A Delsarte–Yudin test of the half-cube in 8 dimensions as a ground state of 1/r on S⁷

N = 128 classical particles lie on the unit sphere in ℝ⁸, and r is the chord between two. The energy E sums 1/r over all 8128 pairs, and E₀ is its minimum. The candidate is the binary words of length 8 with an even number of ones, with each symbol replaced by ±1 and the whole vector normalized.

Bounds are rounded outwards (lower ones down, upper ones up). Unlike other decimals, differences from a bound (also as percentages) use its printed value.

Words that differ in w places have the inner product 1 − (1/4)w. The partners number C(8, w): 28 at w = 2, 70 at w = 4, 28 at w = 6, 1 at w = 8.

With t = x·y = 1 − r²/2, a pair has f(t) = 1/(2 − 2t)^(1/2). The zonal polynomials of S⁷ are P₁ = t, P₂ = (8t² − 1)/7, P₃ = (10t³ − 3t)/7, P₄ = (40t⁴ − 20t² + 1)/21, P₅ = (56t⁵ − 40t³ + 5t)/21, P₆ = (896t⁶ − 840t⁴ + 180t² − 5)/231, … Decimals are calculated from unrounded values, and then rounded.
t | partners n | f | P₂ | P₃ | P₄ | P₅
−1 | 1 | 0.5 | 1 | −1 | 1 | −1
−1/2 | 28 | 0.57735 | 1/7 | 1/28 | −1/14 | 1/28
0 | 70 | 0.707107 | −1/7 | 0 | 1/21 | 0
1/2 | 28 | 1 | 1/7 | −1/28 | −1/14 | −1/28
So E/N = ½ Σ n f = 47.0816. The candidate's structure factors S_k = 1 + Σ n P_k are S₁ = 0, S₂ = 0, S₃ = 0, S₄ = 4/3, S₅ = 0, S₆ = 28/33, so it's a 3-design. Any configuration's S_k are sums of squares, and for h = Σ c_k P_k,
2E/N = 128c₀ − h(1) + Σ n (f − h) + Σ_(k≥1) c_k S_k.
A bound needs h ≤ f and c₁, c₂, … ≥ 0.

Interpolating f at its own −1, −1/2, −1/2, 0, 0, 1/2, 1/2 gives Newton coefficients 0.5, 0.154701, 0.0754991, 0.0586268, 0.049283, 0.0794618, 0.135733, and h = 0.750465 + 0.450622 P₁ + 0.362847 P₂ + 0.285465 P₃ + 0.193929 P₄ + 0.106148 P₅ + 0.0349936 P₆. It proves E₀/N ≥ 46.937, and misses the candidate by (c₄S₄ + c₆S₆)/2 ≈ 0.14.

In an ideal 5-design, the 127 partners would have Σt = −1, Σt² = 15, Σt³ = −1, Σt⁴ = 19/5, Σt⁵ = −1. Gauss quadrature puts them at the roots of 30t³ + 10t² − 7t − 1, that is at −0.6222, −0.1284, 0.4173, with weights 16.53, 67.46, 43.01. Let h touch f nearby. The divided differences of f at −3/5, −3/5, −1/5, −1/5, 2/5, 2/5 are
order 0: 0.559017, 0.559017, 0.645497, 0.645497, 0.912871, 0.912871
order 1: 0.174693, 0.216201, 0.268957, 0.445623, 0.760726
order 2: 0.103769, 0.131892, 0.294443, 0.525172
order 3: 0.0703052, 0.162551, 0.384548
order 4: 0.092246, 0.221997
order 5: 0.129751
Newton's products expand as
t + 3/5 = 3/5 + P₁
(t + 3/5)² = 97/200 + (6/5) P₁ + (7/8) P₂
(t + 3/5)²(t + 1/5) = 247/1000 + (9/10) P₁ + (49/40) P₂ + (7/10) P₃
(t + 3/5)²(t + 1/5)² = 1619/10000 + (84/125) P₁ + (483/400) P₂ + (28/25) P₃ + (21/40) P₄
(t + 3/5)²(t + 1/5)²(t − 2/5) = 481/25000 + (673/5000) P₁ + (77/200) P₂ + (167/250) P₃ + (63/100) P₄ + (3/8) P₅
So h = 0.748957 + 0.441945 P₁ + 0.338263 P₂ + 0.239203 P₃ + 0.130172 P₄ + 0.0486565 P₅. The slack f − h = (t + 3/5)²(t + 1/5)²(t − 2/5)² f⁽⁶⁾(ξ)/720 is nonnegative, like every derivative of f. Hence E₀/N ≥ (128c₀ − h(1))/2 ≈ (128 × 0.748957 − 1.9472)/2, and
46.959 ≤ E₀/N ≤ 47.082.

These bounds differ by 0.123, which is 17% of the 0.705 saved over random positions. Of the slack, 5.1% comes from t = −1, 0.7% from t = −1/2, 7.9% from t = 0, 15.2% from t = 1/2 and 71.1% from S₄. The candidate is not a ground state: numerical descent reaches a verified E/N ≤ 46.980, which is below the candidate's E/N by 0.102, or 83% of the gap. So 46.959 ≤ E₀/N ≤ 46.980.

Lower degrees give 44.7 (degree 1, contacts at −0.008), 45.9 (degree 2, contacts at −1, 0.111), 46.77 (degree 3, contacts at −0.374, 0.315) and 46.90 (degree 4, contacts at −1, −0.27, 0.37).